Free energy of the spin-1 Ising antiferromagnet in a field on the triangular lattice

The infinite triangular lattice has a site at each integer (x,y). Bonds join sites that differ by (1,0), (0,1) or (1,−1). Each site has a spin σ = +1, 0 or −1. The Boltzmann weight has a factor (4/5)^(σᵢσⱼ) for each bond and 2^σᵢ for each site. Z sums these weights on a box of N sites with free boundaries. Bound p = lim (ln Z)/N, which is −βf per site.

Bounds are rounded outwards (lower ones down, upper ones up). Gaps and percentages come from the printed numbers.

Give the states +, 0, − independent probabilities (19/41, 13/41, 9/41) on every site. By Gibbs–Bogoliubov, p is at least any state's entropy plus its mean log weight, here 1.0535 + 0.1785 ln(4/5) + (10/41) ln 2, so p ≥ 1.1827.

Order the sites by y, then x, and write the weight as a product of one factor W per site, which depends on that site and on a few earlier ones, its shield. Summing over the last site turns its W into a number R(shield), and so on backwards, so each site multiplies Z by between min R and max R. Moving a positive factor from some sites in one W to their translates in another leaves p unchanged, and can make R more even. Site 0 is the origin, and its shield is the first k of 1, 2, … = (−1,0), (1,−1), (0,−1), (2,−1), (3,−1), (−2,0), (4,−1), (−3,0).

With nothing moved, only the sites that interact with site 0 matter.
W = (4/5)^(σ₀σ₁ + σ₀σ₂ + σ₀σ₃) · 2^σ₀. The 27 sums run from R(+++) = 1.024 + 1 + 0.977 = 3.001 to R(−−−) = 3.906 + 1 + 0.256 = 5.162.
Hence, rounding outwards, 3.000 ≤ e^p ≤ 5.163, and 1.098 ≤ p ≤ 1.642.

At k = 3, move factors from 1,3 to 0,2; 2,3 to 0,1; 1 to 0; 2 to 0 and 3 to 0.
W = (4/5)^(σ₀σ₁ + σ₀σ₂ + σ₀σ₃) · 2^σ₀ · (39/38)^(σ₀σ₁ + σ₀σ₂ − σ₁σ₃ − σ₂σ₃) · (16/17)^(2σ₀ − σ₁ − σ₂) · (29/31)^(σ₀ − σ₃). The 27 sums run from R(+−0) = 1.6573 + 1 + 0.6034 ≈ 3.261 to R(−−+) = 1.962 + 0.997 + 0.507 = 3.466.
Hence, rounding outwards, 3.260 ≤ e^p ≤ 3.467, and 1.181 ≤ p ≤ 1.244.

Next, arbitrary moved factors are optimized for each side separately, the lower one by a local search. The upper bound is then the Markov entropy decomposition, which replaces the entropy per site by that of a site given its shield. Gaps are relative to Δ = p − 1.0986, the gain over uniformly random states, which is 0.109 at the midpoint of the best bounds.
k | shield states | p ≥ | p ≤ | gap/Δ | time
3 | 27 | 1.195 | 1.223 | 26% | 0.2 s
4 | 81 | 1.2053 | 1.2101 | 4.4% | 0.2 s
5 | 243 | 1.2058 | 1.2094 | 3.3% | 0.4 s
6 | 729 | 1.20748 | 1.20798 | 0.46% | 0.7 s
7 | 2,187 | 1.20755 | 1.20793 | 0.35% | 4 s
8 | 6,561 | 1.207708 | 1.207749 | 0.038% | 44 s

Adding (−3,0) at k = 8 divides the gap by 9.3, while adding (4,−1) at k = 7 removes 24% of it. The Bethe approximation, 1.2123, lies 4.2% of Δ above the best upper bound. At k = 5, the upper bound is 1.642 with nothing moved, 1.2714 with one-site factors, 1.2101 with pairs and 1.2094 with triples, as with all factors.

The local distribution that attains the k = 8 upper bound has, uncertified, ⟨σᵢσⱼ⟩ = −0.017 and ⟨σᵢ⟩ = 0.232, against 0.059 and 0.244 in the product state. With the weight 2^(σᵢ) changed to w^(σᵢ), w = 200/101 gives p ≤ 1.205456 and w = 101/50 gives p ≤ 1.210075. As p is convex in ln w, with slope ⟨σᵢ⟩, chords to p ≥ 1.207708 prove 0.226 ≤ ⟨σᵢ⟩ ≤ 0.238, averaged over sites.